The order of the low levels of Li₃⁷⁺ (isosceles triangle with apex angle 120°, R = 0.8 bohr)

Two electrons move in the continuum around fixed nuclei: Li(1) and Li(3) are each a distance R from Li(2), at an angle of 120°, where R = 0.8. In atomic units Ĥ = h₁ + h₂ + 1/r₁₂, with h = −∇²/2 − 3/r_Li(1) − 3/r_Li(2) − 3/r_Li(3). Energies omit the nuclear repulsion, 2·9/0.8 + 9/1.3856 ≈ 28.995. The point group is C2v, with Li(1) at (0, 0.69, −0.13), Li(2) at (0, 0, 0.27) and Li(3) at (0, −0.69, −0.13). Levels are numbered 1¹A₁, 2¹A₁, … in each sector. How much of their order can be proved?

Bounds are rounded outwards (lower ones down, upper ones up). Gaps come from the printed numbers.

The states of h below −1.96 are counted by the eigenvalues above 1 of its Birman–Schwinger kernel. Expanding that in 1950 Sturmians, with a bound on the rest, shows that eigenvalue number 30 is at most 0.982, so there are only 29: 12×a₁ + 7×b₂ + 7×b₁ + 3×a₂. Gaussian orbitals |i⟩ approximate those, and 5×a₁ + 3×b₂ + 3×b₁ + a₂ more allow for correlation. Bounds on their residuals prove h ≥ Σ eᵢ|i⟩⟨i| − 1.96(1 − P), where P projects on all 41. These are the main ones used below, with their radius about the centre of charge, their mean inverse distance from each kind of centre (which shows where they sit) and their e:

orbital | √⟨r²⟩ | ⟨1/r_Li(1)⟩ | ⟨1/r_Li(2)⟩ | e
1a₁ | 0.587 | 1.54 | 2.71 | −12.540
1b₂ | 0.823 | 2.07 | 1.30 | −9.935
2a₁ | 0.836 | 1.64 | 2.08 | −8.193
1b₁ | 0.982 | 1.01 | 1.26 | −6.320
3a₁ | 1.1 | 1.12 | 1.20 | −5.869
4a₁ | 1.4 | 0.90 | 0.92 | −4.904
2b₂ | 1.3 | 0.97 | 1.01 | −4.593
1a₂ | 1.4 | 0.91 | 0.86 | −4.349
3b₂ | 1.7 | 0.82 | 0.72 | −4.085

Without repulsion a configuration has its bare energy, the sum of its e. A state with an electron outside P is only known to lie above −12.540 − 1.96 = −14.500, a ceiling on every bound from these orbitals. Bazley's projection restores part of the repulsion: by Cauchy–Schwarz, 1/r₁₂ is at least the operator that is (Q r₁₂ Q)⁻¹ on a set Q of configurations and 0 elsewhere, so that replacement lowers every level. Here Q holds all 1681 products, and the true Ĥ in the same space gives upper bounds (26 s). Each gap is relative to the level's distance below the one-electron ion at −12.534.

level | leading configuration (uncertified) | its bare energy | lower | upper | gap
1¹A₁ | (1a₁)² 98% | −12.540 − 12.540 = −25.080 | −23.490 | −23.394 | 0.88%
1³B₂ | 1a₁ 1b₂ over 99% | −12.540 − 9.935 = −22.475 | −21.483 | −21.460 | 0.26%
1¹B₂ | 1a₁ 1b₂ 98% | −12.540 − 9.935 = −22.475 | −20.948 | −20.851 | 1.2%
1³A₁ | 1a₁ 2a₁ over 99% | −12.540 − 8.193 = −20.733 | −19.654 | −19.621 | 0.47%
2¹A₁ | 1a₁ 2a₁ 77% | −12.540 − 8.193 = −20.733 | −19.319 | −19.212 | 1.6%
3¹A₁ | (1b₂)² 75% | −9.935 − 9.935 = −19.870 | −18.441 | −18.311 | 2.3%
1³B₁ | 1a₁ 1b₁ 99% | −12.540 − 6.320 = −18.860 | −17.868 | −17.845 | 0.43%
1¹B₁ | 1a₁ 1b₁ 98% | −12.540 − 6.320 = −18.860 | −17.695 | −17.639 | 1.1%
2³A₁ | 1a₁ 3a₁ 99% | −12.540 − 5.869 = −18.409 | −17.452 | −17.425 | 0.55%
4¹A₁ | 1a₁ 3a₁ 95% | −12.540 − 5.869 = −18.409 | −17.276 | −17.199 | 1.7%
2³B₂ | 1b₂ 2a₁ 99% | −9.935 − 8.193 = −18.128 | −17.220 | −17.190 | 0.64%
2¹B₂ | 1b₂ 2a₁ 80% | −9.935 − 8.193 = −18.128 | −16.742 | −16.642 | 2.4%
3³A₁ | 1a₁ 4a₁ 98% | −12.540 − 4.904 = −17.444 | −16.659 | −16.638 | 0.51%
5¹A₁ | 1a₁ 4a₁ 97% | −12.540 − 4.904 = −17.444 | −16.599 | −16.557 | 1.0%
3³B₂ | 1a₁ 2b₂ 98% | −12.540 − 4.593 = −17.133 | −16.286 | −16.254 | 0.86%
3¹B₂ | 1a₁ 2b₂ 78% | −12.540 − 4.593 = −17.133 | −16.192 | −16.107 | 2.4%
1³A₂ | 1a₁ 1a₂ 97% | −12.540 − 4.349 = −16.889 | −16.100 | −16.073 | 0.76%
1¹A₂ | 1a₁ 1a₂ 93% | −12.540 − 4.349 = −16.889 | −16.099 | −16.069 | 0.85%
4³B₂ | 1a₁ 3b₂ 98% | −12.540 − 4.085 = −16.625 | −15.975 | −15.956 | 0.56%
4¹B₂ | 1a₁ 3b₂ 94% | −12.540 − 4.085 = −16.625 | −15.931 | −15.893 | 1.1%

The same calculation puts every other level at −15.661 or above, so exactly 11·1 + 9·3 = 38 states lie lower, counting each level's spin and spatial degeneracy. The proved order is 1¹A₁ < 1³B₂ < 1¹B₂ < 1³A₁ < 2¹A₁ < 3¹A₁ < 1³B₁ < 1¹B₁ < 2³A₁ < {4¹A₁, 2³B₂} < {2¹B₂, 3³A₁} < 5¹A₁ < 3³B₂ < 3¹B₂ < {1³A₂, 1¹A₂} < 4³B₂ < 4¹B₂, with overlapping enclosures in braces.

Separate Temple–Lehmann bounds with correlated Gaussians narrow 1¹A₁ to [−23.3995758, −23.3995426], 1³B₂ to [−21.4611455, −21.4611168], 1¹B₂ to [−20.8572572, −20.8572120], 2¹B₂ to [−16.6587, −16.6494], 3¹B₂ to [−16.136, −16.119] and 4¹B₂ to [−15.915, −15.898].

Where one configuration makes up at least half of both a triplet and a singlet of the same symmetry, the best of these enclosures test Hund's rule. The means are those of the pure configuration in each spin:

configuration | levels | ⟨r₁₂⟩ | ⟨1/r₁₂⟩ | singlet − triplet | lower level
1a₁ 1b₂ | 1³B₂, 1¹B₂ | 1.11, 0.763 | 1.02, 1.71 | [0.6038596, 0.6039335] | triplet
1a₁ 2a₁ | 1³A₁, 2¹A₁ | 1.02, 0.844 | 1.12, 1.77 | [0.302, 0.442] | triplet
1a₁ 1b₁ | 1³B₁, 1¹B₁ | 1.12, 0.993 | 1.04, 1.30 | [0.150, 0.229] | triplet
1a₁ 3a₁ | 2³A₁, 4¹A₁ | 1.16, 1.08 | 1.01, 1.25 | [0.149, 0.253] | triplet
1b₂ 2a₁ | 2³B₂, 2¹B₂ | 1.27, 0.859 | 0.932, 1.65 | [0.5313, 0.5706] | triplet
1a₁ 4a₁ | 3³A₁, 5¹A₁ | 1.41, 1.39 | 0.821, 0.920 | [0.039, 0.102] | triplet
1a₁ 2b₂ | 3³B₂, 3¹B₂ | 1.30, 1.28 | 0.907, 1.01 | [0.118, 0.167] | triplet
1a₁ 1a₂ | 1³A₂, 1¹A₂ | 1.38, 1.37 | 0.846, 0.905 | [−0.026, 0.031] | undecided
1a₁ 3b₂ | 4³B₂, 4¹B₂ | 1.73, 1.72 | 0.685, 0.766 | [0.041, 0.077] | triplet